Two atoms in a one-dimensional trap with a point barrier

Atoms A and B of masses 3 and 1 move on a continuous line, each in a harmonic trap with ħ = ω = 1, at whose centre sits a fixed point barrier C. Pairs repel by gδ(x − x′), with g(AB) = 3, g(AC) = 5 and g(BC) = 10. E is the third level of odd parity.

Bounds are rounded outwards (lower ones down, upper ones up). Gaps come from the printed numbers.

In mass-scaled coordinates this is a plane oscillator, where a pair of reduced mass μ makes a δ line of strength γ = g√μ: 3√(3/4) = 2.5981 for AB, 5√3 = 8.6603 for AC and 10√1 = 10.000 for BC. Each ordering fills a wedge of angle φ, with cos²φ = (3/4) × 3/3² = 1/4 (60.00°) for BAC, cos²φ = (3/4) × 1/1² = 3/4 (30.00°) for ABC and φ = 90° for ACB. Free levels are 2, 2, 4, 4, 4, 4, 6, 6, …, and hard cores on all three pairs give 3 + 180°/90.00° in ACB, so 4 ≤ E ≤ 5.

Weinstein weakens each line by letting it act on only n Hermite modes. With G their free resolvent, each negative eigenvalue of 1/γ + G(ε) is a level lifted above ε. One mode for each line lifts this level by less than 0.01.

Rayleigh–Ritz with polynomials in each wedge's polar coordinates gives upper bounds. Gaps are relative to the shift from 4, about 0.853.
n | trial functions | lower | upper | gap | time
1 | hard cores | 4.00 | 5.00 | 117% | 0.15 s
2 | hard cores | 4.85 | 5.00 | 18% | 0.17 s
4 | 60 | 4.85285 | 4.85337 | 0.061% | 0.19 s
8 | 126 | 4.8528679 | 4.8528716 | 0.00043% | 0.33 s
16 | 270 | 4.85286999 | 4.85287044 | 5.3×10⁻⁵% | 0.87 s
So 4.85286999 ≤ E ≤ 4.85287044. Eight modes give 4.815 without AB (whose trial ⟨V⟩ is 0.001), 4.104 without AC (whose trial ⟨V⟩ is 0.085) and 4.000 without BC (whose trial ⟨V⟩ is 0.053).

The same methods enclose the other low levels of this symmetry.
level | free | bounds (lower at n = 8) | all cores hard
lowest | 2 | [2.883393, 2.883395] | 1 + 180°/90.00° ≈ 3.000 in ACB
second | 2 | [3.583560, 3.583631] | 1 + 180°/60.00° ≈ 4.000 in BAC
fourth | 4 | [4.856736, 4.856738] | 1 + 360°/90.00° ≈ 5.000 in ACB
fifth | 4 | [5.50032, 5.50062] | 3 + 180°/60.00° ≈ 6.000 in BAC
sixth | 4 | [5.787085, 5.787113] | 1 + 360°/60.00° ≈ 7.000 in BAC

Scaling all couplings:
g(AB), g(AC), g(BC) | lower at n = 16 | upper
0.3, 0.5, 1 | 4.2692682 | 4.2692684
1.5, 2.5, 5 | 4.7256285 | 4.7256293
6, 10, 20 | 4.9244224 | 4.9244228
30, 50, 100 | 4.9846359 | 4.9846361